A donor in a prolate valley and a magnetic field

The masses along x, y and z are 1, 1 and 2. In effective atomic units H = ½(p_x + A_x)² + ½(p_y + A_y)² + 0.25p_z² − 1/r, with A = ½(−y, x, 0) for a field B = 1. Enclose E, the lowest level with L_z = m = −2 and odd parity under z → −z, in the 3D continuum.

Bounds are rounded outwards (lower ones down, upper ones up). Gaps and percentages come from the printed numbers.

Without the attraction the spectrum starts at E₀ = 0.5, the lowest Landau level.

Lowering every inverse mass to 0.5 and dropping the harmonic term leaves a Coulomb level with n = 4, so E ≥ −1/(2·0.5·4²) − 1 ≥ −1.0625. The kinetic energy contains 0.25(p_x² + p_y² + p_z²) and 0.25(p_x² + p_y²). Each can take part of the charge, as a Coulomb problem in 3 and 2 dimensions with n ≥ 4 and 5/2. Shares in the ratio 8 : 3.125 give E ≥ −1/22.25 − 1 ≥ −1.0450. From above, the trial function r³ e^(−λr) with nℓ = 4f has ⟨H⟩ = (5/12)λ² − 0.25λ − 1 + 1.875/λ², and λ = 1.5 gives E ≤ 0.3959.

To prove E ≥ ε, show that H − ε has no negative eigenvalue. For a share t of the kinetic energy, write H − ε = [t(p² + λ²)/2 − 1/r] + W. The bracket is diagonal in the Sturmians, which are Coulomb functions with the common exponent λ and ⟨1/r⟩ = 1. Its entries are tλn − 1, with n = radial nodes + ℓ + 1, so only the first few are negative. W is a sum of squares ‖Xψ‖². Projecting each Xψ on a few Sturmians can only lower it, and leaves a finite matrix (Bazley–Fox).

Take t = 0.5, λ = 0.27 and ε = −0.2683, so that W = 0.25|p_x − ip_y − ½i(x − iy)|² + 0.0625(x² + y²) + 0.000075 in this sector, where |X|² means X†X. Drop the last term, which is positive. Let c₁ to c₈ be ψ's coefficients on (nℓ) = 4f, 5f, 6f, 6h, 7f, 7h, 8f, 8h. The bracket is nonnegative on all others, and on these it gives
  −0.46c₁² − 0.325c₂² − 0.19c₃² − 0.19c₄² − 0.055c₅² − 0.055c₆² + 0.08c₇² + 0.08c₈².
Projected on n ≤ 6, the term in |p_x − ip_y − ½i(x − iy)|² adds
  179.59(c₁ − 1.1031c₂ + 0.53544c₃ − 0.47429c₄ − 0.10257c₅ + 0.13852c₆ + 0.0017029c₇ − 0.0018513c₈)²
  + 244.08(c₂ − 1.4597c₃ + 0.23169c₄ + 0.80880c₅ − 0.52482c₆ − 0.16130c₇ + 0.17535c₈)².
The term in x² + y² adds
  190.52(c₁ − (3√2/4)c₂ + (1/2)c₃ − (√5/5)c₄ − (√30/60)c₅ + (√15/30)c₆)²
  + 261.96(c₂ − √2 c₃ + (4√10/55)c₄ + (√15/5)c₅ − (√30/11)c₆ − 0.15570c₇ + 0.16926c₈)²
  + 136.09(c₃ − 1.3510c₅ + (2√330/75)c₇)²
  + 155.88(c₄ − (41√3/90)c₆ + (√78/45)c₈)²
  + 41.914(c₅ − (2√11/11)c₇)²
  + 107.33(c₆ − (√26/13)c₈)².
The sum has the diagonal 370, 939, 1279, 261, 611, 343, 60.0, 37.6. Eliminating c₈ down to c₁ gives the pivots 37.6, 54.9, 16.5, 58.8, 5.48, 29.5, 16.5, 6.64. With no negative pivots, E ≥ −0.2683.

Now every square is projected on n ≤ N + 1 and ℓ ≤ max ℓ + 1. The upper bound is Rayleigh–Ritz's on n ≤ N, with its own λ, and both are checked in interval arithmetic.
N | max ℓ | functions | λ | t | lower | upper | gap/binding | seconds, given λ
4 | 3 | 1 | 1.6 | 0.094 | 0.237 | 0.40 | 0.70 | 0.1
5 | 4 | 2 | 1.8 | 0.081 | 0.246 | 0.340 | 0.40 | 0.1
6 | 5 | 4 | 1.6 | 0.086 | 0.2608 | 0.296 | 0.15 | 0.1
8 | 7 | 9 | 1.6 | 0.084 | 0.2659 | 0.2767 | 0.046 | 0.1
10 | 9 | 16 | 2 | 0.066 | 0.26704 | 0.2695 | 0.011 | 0.1
13 | 12 | 30 | 2 | 0.066 | 0.267335 | 0.26784 | 0.0022 | 0.1
17 | 16 | 56 | 2 | 0.066 | 0.2673910 | 0.267427 | 1.5e-4 | 0.1
23 | 20 | 108 | 2.5 | 0.05 | 0.26739421 | 0.2673970 | 1.2e-5 | 0.2
31 | 24 | 198 | 3 | 0.038 | 0.26739439 | 0.26739462 | 9.9e-7 | 0.2
The binding energy obeys 0.23260538 ≤ E₀ − E ≤ 0.23260561, and relative gaps use its lower end. The earlier lower bounds fall short of the best upper one by 572% (heaviest mass), 564% (split charge) and 230% (the worked projection).

At N = 23 and ε = 0.26739421, W = 0.475|p_x − ip_y − ½i(x − iy)|² + 0.00625(x² + y²) + 0.225p_z² + 0.00135579. Without the term in |p_x − ip_y − ½i(x − iy)|², the bound is 0.215; without x² + y², the bound is 0.231; without p_z², the bound is 0.12.

Keeping only the lowest angular momenta, at N = 23 and the same λ, with t searched afresh:
max ℓ | its weight in ψ at N = 31 (uncertified) | lower | upper
3 | 0.7993 | 0.251 | 0.322
5 | 0.1602 | 0.2633 | 0.283
7 | 0.0323 | 0.26642 | 0.2718
9 | 0.0065 | 0.26717 | 0.2688
11 | 0.0014 | 0.267342 | 0.26778

The best Ritz function's moments (uncertified), with the first trial's in brackets, are ⟨1/r⟩ ≈ 0.311 (0.375), ⟨x² + y²⟩ ≈ 5.69 (6.67), ⟨z²⟩ ≈ 7.90 (3.33), ⟨p_x² + p_y²⟩ ≈ 1.58 (1.50) and ⟨p_z²⟩ ≈ 0.300 (0.750).

Varying B:
B | E₀ | binding at least | at most
0.3 | 0.15 | 0.15353 | 0.15355
0.7 | 0.35 | 0.20627 | 0.20629
1 | 0.5 | 0.23260 | 0.23261
1.4 | 0.7 | 0.25973 | 0.25976

The sector's lowest level of H + gp_z² is concave in g, and its slope is the mean ⟨p_z²⟩. So the chords between lower bounds at ±g and E ≤ 0.26739462 enclose that mean.
g | lower at g | lower at −g | mean ≥ | ≤
0.07 | 0.28605274 | 0.24310380 | 0.266 | 0.348
0.007 | 0.26946834 | 0.26526587 | 0.2962 | 0.3042
0.0008 | 0.26763412 | 0.26715394 | 0.2993 | 0.3009